Glauber dynamics of the Ising antiferromagnet on the square–octagon lattice

Every site of the square–octagon lattice (each site has 2 square bonds and 1 linking bond) has a spin + or −. A configuration's weight has a factor 4/5 per square bond with equal spins and 1/6 per linking bond with equal spins. At rate 1 each site is redrawn given the rest. Bound the generator's least nonzero decay rate Δ, for all large periodic systems whose sides are multiples of 6 cells.

All bounds and ranges are rounded outwards (lower limits down, upper ones up). The percentage width comes from the printed bounds.

Dobrushin's bound. A one-site difference between two coupled copies heals at rate 1. It spreads to a neighbour no faster than its influence, the total variation by which it changes that neighbour's law. So Δ ≥ 1 − Σ influence. Throughout, outside neighbours are treated as independent, even if shared or adjacent, which only adds cases. A site's law, as one neighbour (the partner) changes, with one row for each value of its odds:
other neighbours | odds +:− without the partner | P(+) if the partner is +, − | influence (decimals rounded up)
square bond:
square +, linking + | 2:15 | 8/83, 1/7 | 27/581
square +, linking − | 24:5 | 96/121, 6/7 | 54/847
square −, linking + | 5:24 | 1/7, 25/121 | 54/847
square −, linking − | 15:2 | 6/7, 75/83 | 27/581
linking bond:
square ++ | 16:25 | 8/83, 96/121 | 0.6971
square +− | 1:1 | 1/7, 6/7 | 5/7
square −− | 25:16 | 25/121, 75/83 | 0.6971
Here 1 − (2·54/847 + 1·5/7) gives Δ ≥ 134/847.

Pairs. Minus the generator is a sum H of projectors hₓ = 1 − (conditional average over site x), which commute unless adjacent, so H² ≥ H + Σ{h,h′} over bonds. Also {h,h′} ≥ −c(h + h′), with c the two sites' maximal correlation given the rest. The largest distinct values:
bond | their odds without each other | joint weights | c²
square | 24:5, 24:5 | [[576,150], [150,25]] | 8100²/(726·175·726·175) = 2916/717409
linking | 1:1, 1:1 | [[1,6], [6,1]] | 35²/(7·7·7·7) = 25/49
So the largest c on each bond equals the largest influence, and this gains nothing on Dobrushin.

The coefficient of h may depend on the other sites, which h leaves alone. An exact check shows {h,h′} + ah + a′h′ ≥ 0 with these a, listed by the site's odds without its partner, for partner +, −:
square bond: 2:15 → 0.061, 0.045; 24:5 → 0.064, 0.064; 5:24 → 0.064, 0.064; 15:2 → 0.045, 0.061
linking bond: 16:25 → 0.701, 0.696; 25:16 → 0.696, 0.701; 1:1 → 0.715, 0.715
Over its bonds, a site's a add up to 2·0.061 + 0.701 = 0.823 amid square ++, linking +; 0.045 + 0.064 + 0.715 = 0.824 amid square +−, linking +; 2·0.064 + 0.696 = 0.824 amid square ++, linking −; 0.064 + 0.045 + 0.715 = 0.824 amid square +−, linking −; 2·0.064 + 0.696 = 0.824 amid square −−, linking +; 2·0.061 + 0.701 = 0.823 amid square −−, linking −. The largest possible sum is 0.824, so Δ ≥ 0.176.

Clusters. A semidefinite program shares the products in H² among the bonds and the connected sets of k sites, so that each set's Σb{h,h′} + Σah is ≥ 0 for every boundary. Then Δ ≥ 1 − Σa, summed over the sets that contain a site.
k | shapes | boundary cases | Δ ≥ (each a constant) | Δ ≥ (each a depends on the neighbours) | unknowns in the latter | seconds
2 | 2 | 16 | 0.158 | 0.177 | 14 | 0.03
3 | 2 | 60 | 0.169 | 0.1826 | 55 | 0.1
4 | 5 | 157 | 0.1805 | 0.1840 | 120 | 2
5 | 6 | 452 | 0.1813 | 0.1846 | 254 | 30
Without the positive products of non-neighbours, k = 5 gives 0.1833.

Upper bound. Δ ≤ ⟨H²⟩/⟨H⟩ for any test function. Take Σεₓuₓ, with u = 1, −1 on +, − and ε alternating in sign. With dₓ = hₓuₓ, the ratio is 1 + 2Σ_bonds Re(ε*ε′)⟨dd′⟩/Σ_sites |ε|²⟨d²⟩. Each average lies between its extremes over all boundary conditions of a surrounding patch:
patch | ⟨d²⟩ | ⟨dd′⟩ square | ⟨dd′⟩ linking | Δ ≤
6 sites (0.01 s) | 0.466 to 0.5 | 0.0247 to 0.0277 | 0.323 to 0.351 | 0.256
10 sites (0.02 s) | 0.477 to 0.49 | 0.0259 to 0.0267 | 0.334 to 0.344 | 0.213
14 sites (0.03 s) | 0.48 to 0.487 | 0.0259 to 0.0266 | 0.34 to 0.342 | 0.196
20 sites (0.9 s) | 0.483 to 0.4841 | 0.0262 to 0.0265 | 0.3408 to 0.3414 | 0.1878
Per cell, the last is 1 + (−8·0.0262 − 4·0.3408)/(4·0.4841). So 0.1846 ≤ Δ ≤ 0.1878, a width of 1.7% of the upper bound.